Sturmian bounds for H₈⁷⁺ as an eclipsed trigonal dumbbell

Nucleus 1 (charge 1) is at (0,0,0.8); nucleus 2 (charge 1) is at (0,0,−0.8); nuclei 3–5 (charge 1) are at height z = 1.6, 1.2 from the z axis, at azimuths 0°, 120° and 240°; nuclei 6–8 (charge 1) are at height z = −1.6, 1.2 from the z axis, at azimuths 0°, 120° and 240°. They are held fixed. An electron in ℝ³, at distances r₁, …, r₈ from them, has H = −½Δ − 1/r₁ − … − 1/r₈ in atomic units. We enclose its ground energy E.

Bounds are rounded outwards (lower ones down, upper ones up), and the ratios Mv/v up for E's lower bound and down for its upper one. Gaps and percentages of −E come from the printed bounds.

The point group D₃h makes the sites within {1,2} and {3–8} equivalent. The table gives the distances Rᵢⱼ, the potential of the other charges Zⱼ, and ⟨H⟩ (rounded up) in each nucleus's own 1s orbital. Distances, overlaps and matrices are shown rounded, but used unrounded.
site | to 1 | to 2 | to 3 | to 4 | to 5 | to 6 | to 7 | to 8 | Σ Zⱼ/Rᵢⱼ | 1s energy
1 | 0 | 1.6 | 1.44 | 1.44 | 1.44 | 2.68 | 2.68 | 2.68 | 3.82 | −3.95
3 | 1.44 | 2.68 | 0 | 2.08 | 2.08 | 3.2 | 3.82 | 3.82 | 2.86 | −3.21
Site 1 gives E ≤ −3.95, and merging all 8 units of charge gives E ≥ −32.

In the inner product of −½Δ + k²/2, k/rᵢ = Σₙ Pᵢₙ/n, where Pᵢₙ projects on the n² Sturmians of shell n about site i (hydrogen orbitals, all with exponent k). So H ≥ −k²/2 exactly when K = Σ ZᵢPᵢₙ/n is at most k (Birman–Schwinger). Past shell N, replacing 1/n by 1/(N+1) raises K and gives a lower bound on E, while replacing it by 0 gives an upper bound. As Σₙ Pᵢₙ = 1, either leaves a finite matrix.

For N = 1, K ≤ 4 + ½Σ ZᵢPᵢ₁, and that sum's nonzero eigenvalues are those of Mᵢⱼ = S(Rᵢⱼ)Zⱼ, with the overlap S(R) = (1+kR)e^(−kR). For a positive v, the top one lies between the least and greatest (Mv)ᵢ/vᵢ (Collatz–Wielandt). At k = 4.6, S(1.44) = 0.010, S(1.6) = 0.0053, S(2.08) = 0.00074 and the rest are under 0.0005. Here are M, with its columns summed over equivalent sites, and a v:
M | 1,2 | 3–8 | v | Mv/v
1 | 1.005 | 0.030 | 1 | 1.036
3 | 0.010 | 1.001 | 1 | 1.012
So K ≤ 4 + 1.036/2 ≤ 4.6, and E ≥ −10.58.
For the upper bound, K ≥ Σ ZᵢPᵢ₁. At k = 1.75, S(1.44) = 0.282, S(1.6) = 0.231, S(2.08) = 0.122, S(2.68) = 0.052, S(3.2) = 0.024 and S(3.82) = 0.0097. Here are M, with its columns summed over equivalent sites, and a v:
M | 1,2 | 3–8 | v | Mv/v
1 | 1.231 | 1.003 | 3 | 1.899
3 | 0.334 | 1.288 | 2 | 1.789
So K reaches 1.789 ≥ 1.75, and E ≤ −1.53125.

More shells, with k tuned, give these bounds in interval arithmetic. Only functions invariant under D₃h are needed, as the ground state is positive.
N | functions | tail 8/(N+1) | lower | upper | gap/(−E) | time
1 | 2 | 4 | −10.2 | −1.6 | 199% | 10 ms
2 | 7 | 8/3 | −5.88 | −2.47 | 79% | 10 ms
3 | 16 | 2 | −4.74 | −3.25 | 35% | 10 ms
4 | 31 | 8/5 | −4.45 | −3.82 | 15% | 20 ms
6 | 83 | 8/7 | −4.334 | −4.240 | 2.2% | 30 ms
8 | 174 | 8/9 | −4.321 | −4.296 | 0.58% | 50 ms
12 | 514 | 8/13 | −4.3150 | −4.3081 | 0.16% | 0.2 s
16 | 1137 | 8/17 | −4.3136 | −4.3105 | 0.072% | 1.3 s
19 | 1841 | 2/5 | −4.3132 | −4.3113 | 0.044% | 3.7 s
From N = 12 to 19 the gap falls like N^−2.8. The upper bound passes site 1's −3.95 by N = 6. An uncertified Ritz calculation in 380 Gaussians gives −4.3124.

A cut only misprices the weight beyond it. Here, uncertified, are the N = 19 trial state's weights ⟨Pᵢₙ⟩ in percent, the Gaussians' ⟨1/rᵢ⟩ = −∂E/∂Zᵢ, and the same derivative of the N = 2 lower bound.
site | n=1 | 2 | 3 | 4 | 5 | 6 | n>6 | ⟨1/rᵢ⟩ | at N=2
1 | 30.6 | 30.0 | 19.6 | 13.8 | 4.4 | 0.7 | 0.9 | 0.997 | 1.66
3 | 3.3 | 11.7 | 25.2 | 27.1 | 16.2 | 9.4 | 7.1 | 0.529 | 1.16
So ⟨−½Δ⟩ ≈ −4.312 + 2×0.997 + 6×0.529 ≈ 0.86. Cutting only some sites from 12 shells to 2 drops the lower bound from −4.315 to −5.511 for {3–8} (28% of −E) and −4.401 for {1,2} (2.0%).

Changing the charge of {1,2}, at N = 12:
charge | E
0.25 | [−3.0107, −3.0051]
0.5 | [−3.4039, −3.3990]
0.75 | [−3.8376, −3.8325]
1 | [−4.3150, −4.3081]
1.25 | [−4.838, −4.826]
1.5 | [−5.406, −5.387]
E is concave in it, with slope −2⟨1/r₁⟩. So the chords from 1 to 0.75 and 1.25 prove 0.94 ≤ ⟨1/r₁⟩ ≤ 1.06.